Lowest level of a quantum-well structure with 200 meV barriers

In this cross-section the outer rectangles reach to infinity. The inner columns are 3, 3 and 4 nm wide, and the inner rows, from the top, 3 and 5 nm high.

  1    2    3    4    5
  6   [7]  [8]  [9]  10
 11  [12]  13  [14]  15
 16  [17]  18   19   20

Brackets mark the well material, with V = 0 and effective mass m = 0.2. Elsewhere V = 200 meV and m = 0.22. Bound the lowest level E of −∇·c∇ + V in the plane, where c = (38.1/m) meV·nm², and its binding energy below the continuum of the quantum wells. Where is the coarse lower bound's slack?

Bounds, including those on the binding energy, are rounded outwards (lower ones down, upper ones up). Gaps and binding energies come from the printed bounds.

In meV and nm, c = 190.5 in the well and 173.2 outside. Motion along any one column or row costs at least that line's one-dimensional lowest level ε.

line | well widths | ε ≥
column 1, 6, 11, 16 | no well | 200
column 2, 7, 12, 17 | unbounded | 0
column 3, 8, 13, 18 | 3 nm | 70.4
column 4, 9, 14, 19 | 8 nm | 18.5
column 5, 10, 15, 20 | no well | 200
row 1, 2, 3, 4, 5 | no well | 200
row 6, 7, 8, 9, 10 | 10 nm | 12.9
row 11, 12, 13, 14, 15 | 3 nm and 4 nm | 49.8
row 16, 17, 18, 19, 20 | 3 nm | 70.4

The outermost lines put the continuum's edge between 70.474 and 70.475. With ε as the potential along the other axis, and the smaller c throughout, the adiabatic bound is E ≥ 44.6 by columns and 49.6 by rows. Hard walls around a 4×8 nm rectangle give E ≤ 190.5×5π²/64 ≤ 146.9, too high to show binding.

Hersch's method gives each shared border its own number p, and adds p∫ψ² over that border to the energy on one side and −p∫ψ² on the other, which changes nothing in total. Each rectangle then separates into intervals with these Robin coefficients at their ends (c∂ψ/∂n + pψ = 0), and E is at least the lowest rectangle's level. The table gives each interval's two coefficients and its ground state, with rounded constants and coordinates measured within the rectangle, and adds up the exact levels, each rounded down.

rectangle | x ends: ground state | y ends: ground state | level ≥
1 | (open, −116): exp(0.670x) | (−106, open): exp(−0.612y) | 200 − 77.7 − 64.9 = 57.4
2 | (116, −38): sin(0.0467x + 0.070) | (−156, open): exp(−0.901y) | 200 + 0.3 − 140.6 = 59.7
3 | (38, 4): cos(0.262x − 0.70) | (−164, open): exp(−0.947y) | 200 + 11.8 − 155.4 = 56.4
4 | (−4, 112): sin(0.272(4−x) + 0.40) | (−164, open): exp(−0.947y) | 200 + 12.8 − 155.4 = 57.4
5 | (−112, open): exp(−0.647x) | (−110, open): exp(−0.635y) | 200 − 72.5 − 69.9 = 57.6
6 | (open, −168): exp(0.970x) | (−2, 106): sin(0.342(3−y) + 0.51) | 200 − 163.0 + 20.2 = 57.2
7 | (168, −22): sin(0.291x + 0.32) | (30, 156): sin(0.462(3−y) + 0.51) | 16.1 + 40.6 = 56.7
8 | (22, −22): exp(0.115x) | (84, 164): sin(0.556(3−y) + 0.57) | −2.6 + 58.8 = 56.2
9 | (22, 164): sin(0.368(4−x) + 0.40) | (6, 164): sin(0.403(3−y) + 0.44) | 25.7 + 31.0 = 56.7
10 | (−164, open): exp(−0.947x) | (−14, 110): sin(0.290(3−y) + 0.43) | 200 − 155.4 + 14.5 = 59.1
11 | (open, −160): exp(0.924x) | (48, 2): cos(0.200y − 0.94) | 200 − 147.9 + 6.9 = 59.0
12 | (160, 90): cos(0.561x − 0.98) | (48, −30): sinh(0.134y + 0.59) | 59.9 − 3.5 = 56.4
13 | (−90, −120): cosh(0.768x − 0.82) | (42, −84): cosh(0.488y + 0.55) | 200 − 102.3 − 41.2 = 56.5
14 | (120, 164): sin(0.491(4−x) + 0.52) | (176, −6): sin(0.237y + 0.25) | 45.8 + 10.7 = 56.5
15 | (−164, open): exp(−0.947x) | (122, 14): sin(0.290y + 0.39) | 200 − 155.4 + 14.5 = 59.1
16 | (open, −150): exp(0.866x) | (open, −48): exp(0.277y) | 200 − 130.0 − 13.4 = 56.6
17 | (150, 140): cos(0.601x − 0.92) | (open, −48): exp(0.252y) | 68.8 − 12.1 = 56.7
18 | (−140, −114): cosh(0.872(3−x) − 0.98) | (open, −42): exp(0.243y) | 200 − 131.9 − 10.2 = 57.9
19 | (114, 98): cos(0.461x − 0.96) | (open, −176): exp(1.02y) | 200 + 36.8 − 178.9 = 57.9
20 | (−98, open): exp(−0.566x) | (open, −122): exp(0.704y) | 200 − 55.5 − 86.0 = 58.5

Hence E ≥ 56.2, set by rectangle 8. Subdividing tightens this. Each row below uses the optimal p on its grid for the lower bound, and Rayleigh–Ritz with piecewise biquadratic functions for the upper one. Those end in exponential tails.

parts per inner side | per open side | numbers p | lower | upper | gap/binding | time
1 | 1 | 31 | 56.70 | 59.01 | 18% | 7 ms
2 | 2 | 142 | 57.30 | 58.07 | 6.1% | 20 ms
4 | 4 | 604 | 57.69 | 57.90 | 1.7% | 50 ms
8 | 8 | 2488 | 57.814 | 57.861 | 0.37% | 0.3 s
16 | 17 | 10676 | 57.846 | 57.858 | 0.095% | 2.9 s

It binds by 12.616 to 12.629 meV (the table divides by the first), where the adiabatic bound allows 20.9 and the certificate 14.3.

With undivided rectangles, the best p makes all 20 levels equal, and their Lagrange multipliers act as probabilities. On the best trial state the 20 inequalities have a total slack of 57.858 − 56.70 ≈ 1.2. The shares, uncertified, are:

rectangle | multiplier | trial probability | slack
14 | 33.7% | 33.9% | 18.4%
9 | 25.0% | 26.5% | 20.4%
8 | 17.2% | 15.5% | 10.0%
7 | 6.5% | 6.4% | 5.8%
12 | 6.2% | 5.8% | 9.0%
13 | 4.5% | 5.1% | 31.5%
15 | 1.5% | 1.4% | 0.6%
4 | 1.1% | 1.3% | 0.4%
3 | 1.1% | 1.0% | 0.2%
10 | 0.7% | 0.8% | 0.1%
17 | 0.8% | 0.7% | 0.1%
18 | 0.1% | 0.1% | 2.1%
the other eight together | 1.6% | 1.5% | 1.4%